Gap of a frustration-free condensate with 4 modes

N bosons with annihilators a, b, c, d have the Hamiltonian H/N, where H = 2B₁†B₁ + 2B₂†B₂ + B₃†B₃ + B₄†B₄ + 2B₅†B₅ + B₆†B₆ + B₇†B₇ and
B₁ = ac − ad
B₂ = 4ac − b²
B₃ = 4ad − b²
B₄ = bc − bd
B₅ = c² − cd
B₆ = c² − d²
B₇ = cd − d²
Bound the least nonzero level Δ as N → ∞.

All bounds are rounded outwards (lower ones down, upper ones up). The percentage width comes from the printed bounds.

H is a sum of positive terms hᵢⱼ, one for each pair of particles. On monomials in the creation operators it acts by differentiation, and is an integer matrix. It conserves n(b) + 2n(c) + 2n(d). Two particles: H = [[34,−2,−16], [−2,18,−8], [−8,−4,6]] on ac,ad,b²; H = [[1,−1], [−1,1]] on bc,bd; H = [[6,−2,−2], [−4,3,−2], [−2,−1,4]] on c²,cd,d²; and H = 0 on any other pair. So a pair term has norm 38.

Upper bounds. A condensate φ on which every B vanishes has zero energy. Move one boson to an eigenvector of the weighted sum of ∇B∇Bᵀ/|φ|². That state is an eigenstate of H/N up to an error of order 1/√N, so each nonzero eigenvalue x is at least Δ. A search for condensates with low x gave these examples. By amplitudes a:b:c:d,
1:0:0:0 has [[0,0,0,0], [0,0,0,0], [0,0,34,−2], [0,0,−2,18]], x²(x² − 52x + 608) = 0, so Δ ≤ 26 − 2√17 ≤ 17.76.
0:0:1:1 has [[48,0,0,0], [0,0,0,0], [0,0,7,−7], [0,0,−7,7]]/2, x²(x − 7)(x − 24) = 0, so Δ ≤ 7.
4:12:9:9 has [[3888,−2592,1152,576], [−2592,1728,−768,−384], [1152,−768,1255,−743], [576,−384,−743,999]]/322, x²(25921x² − 633535x + 2741000) = 0, so Δ ≤ 5.618.
1:2:1:1 has [[48,−48,32,16], [−48,48,−32,−16], [32,−32,45,−13], [16,−16,−13,29]]/7, x²(49x² − 1190x + 5680) = 0, so Δ ≤ (85 − √1545)/7 ≤ 6.528.
1:4:4:4 has [[768,−384,128,64], [−384,192,−64,−32], [128,−64,162,−130], [64,−32,−130,146]]/49, x²(2401x² − 62132x + 276832) = 0, so Δ ≤ 5.720.

Lower bounds. H² sums products of pair terms that coincide (≥ 0), share one particle (T) or are disjoint (R ≥ 0). If T + tR ≥ κH for n particles and some fixed t, averaging over the n-subsets of N particles gives T + tR(n − 3)/(N − 3) ≥ κH(N − 2)/(n − 2). For large N the left side is at most H², so Δ ≥ κ/(n − 2). For n = 3, κ is the least generalized eigenvalue away from the zero mode. On the classes of connected states on which H acts:
a²c,a²d,ab²: H = [[68,−4,−16], [−4,36,−8], [−16,−8,6]], T = [[2320,−208,−528], [−208,656,−112], [−528,−112,160]], κ² − 52κ + 608 = 0, κ = 26 − 2√17
abc,abd,b³: H = [[35,−3,−48], [−3,19,−24], [−8,−4,18]], T = [[328,72,−600], [72,104,−264], [−100,−44,216]], 41κ² − 644κ + 1808 = 0, κ = 3.661
ac²,acd,ad²,b²c,b²d: H = [[74,−4,−2,−16,0], [−8,55,−6,−8,−16], [−2,−3,40,0,−8], [−16,−4,0,8,−2], [0,−8,−8,−2,8]], T = [[3144,−390,−188,−656,112], [−780,1568,−340,−184,−320], [−188,−170,944,72,−176], [−656,−92,72,156,36], [112,−160,−176,36,60]], κ = −5.866
bc²,bcd,bd²: H = [[8,−3,−2], [−6,5,−4], [−2,−2,6]], T = [[34,−17,0], [−34,28,−22], [0,−11,22]], 11κ² − 95κ + 187 = 0, κ = (95 − √797)/22
c³,c²d,cd²,d³: H = [[18,−4,−2,0], [−12,12,−6,−6], [−6,−6,10,−6], [0,−2,−2,12]], T = [[240,−76,−16,36], [−228,154,−58,−60], [−48,−58,100,−78], [36,−20,−26,102]], κ³ − 32κ² + 323κ − 1024 = 0, κ = 6.557
That proves nothing.
For n = 4, t = 1, κ is the least generalized eigenvalue away from the zero mode. On the worst classes of connected states on which H acts:
a²c²,a²cd,a²d²,ab²c,ab²d,b⁴: H = [[142,−6,−2,−16,0,0], [−12,107,−10,−8,−16,0], [−2,−5,76,0,−8,0], [−32,−8,0,42,−4,−96], [0,−16,−16,−4,26,−48], [0,0,0,−8,−4,36]], T + R = [[15552,−1260,−360,−2272,176,1536], [−2520,8576,−1384,−776,−1392,1536], [−360,−692,4496,104,−576,384], [−4544,−776,208,1636,284,−3552], [352,−1392,−1152,284,708,−1632], [256,128,64,−296,−136,1080]], κ = 8.852
abc²,abcd,abd²,b³c,b³d: H = [[76,−5,−2,−48,0], [−10,57,−8,−24,−48], [−2,−4,42,0,−24], [−16,−4,0,21,−3], [0,−8,−8,−3,21]], T + R = [[3970,−407,−180,−2664,432], [−814,2140,−298,−768,−1608], [−180,−149,1246,264,−840], [−888,−128,88,720,72], [144,−268,−280,72,432]], κ = −1.923
ac³,ac²d,acd²,ad³,b²c²,b²cd,b²d²: H = [[120,−6,−2,0,−16,0,0], [−18,98,−10,−6,−8,−16,0], [−6,−10,80,−12,0,−8,−16], [0,−2,−4,66,0,0,−8], [−24,−4,0,0,16,−4,−2], [0,−16,−8,0,−8,13,−6], [0,0,−8,−12,−2,−3,14]], T + R = [[10896,−1152,−324,60,−1504,176,64], [−3456,7090,−1474,−816,−336,−1040,320], [−972,−1474,4684,−1362,272,−376,−736], [60,−272,−454,3366,32,88,−416], [−2256,−168,136,48,456,−26,−20], [528,−1040,−376,264,−52,316,−4], [96,160,−368,−624,−20,−2,216]], κ = 3.764
bc³,bc²d,bcd²,bd³: H = [[21,−5,−2,0], [−15,15,−8,−6], [−6,−8,13,−9], [0,−2,−3,15]], T + R = [[378,−130,−12,48], [−390,284,−134,−60], [−36,−134,206,−180], [48,−20,−60,192]], 186κ³ − 8633κ² + 127106κ − 584336 = 0, κ = 9.254
That proves nothing.

Lower bounds on Δ as n grows. Knabe's version uses only the n-particle gap ε and the pair term's norm, and the other columns are κ/(n − 2):
n | largest matrix | gap ε of H ≥ | Knabe (ε − 38)/(n − 2) | t = 0 | t = 1 | t = 100 | seconds
3 | 5 | 6.936 | none | fails (≈ −5.9) | fails (≈ −5.9) | fails (≈ −5.9) | 0.03
4 | 7 | 12.79 | none | fails (≈ −1.5) | fails (≈ −0.96) | 4.80 | 0.05
5 | 9 | 18.54 | none | 0.715 | 1.67 | 4.97 | 0.08
7 | 15 | 29.94 | none | 2.66 | 3.62 | 5.22 | 0.1
10 | 26 | 46.83 | 1.10 | 3.80 | 4.51 | 5.35 | 0.2
15 | 51 | 74.99 | 2.84 | 4.50 | 4.98 | 5.44 | 0.4
25 | 126 | 131 | 93/23 | 4.97 | 5.27 | 5.50 | 2

So 5.50 ≤ Δ ≤ 5.618, a width of 2.1% of the upper bound. A worst state (uncertified) at n = 25, t = 100 has mean composition 3:41:28:28%, against 5:45:25:25% for the best condensate above.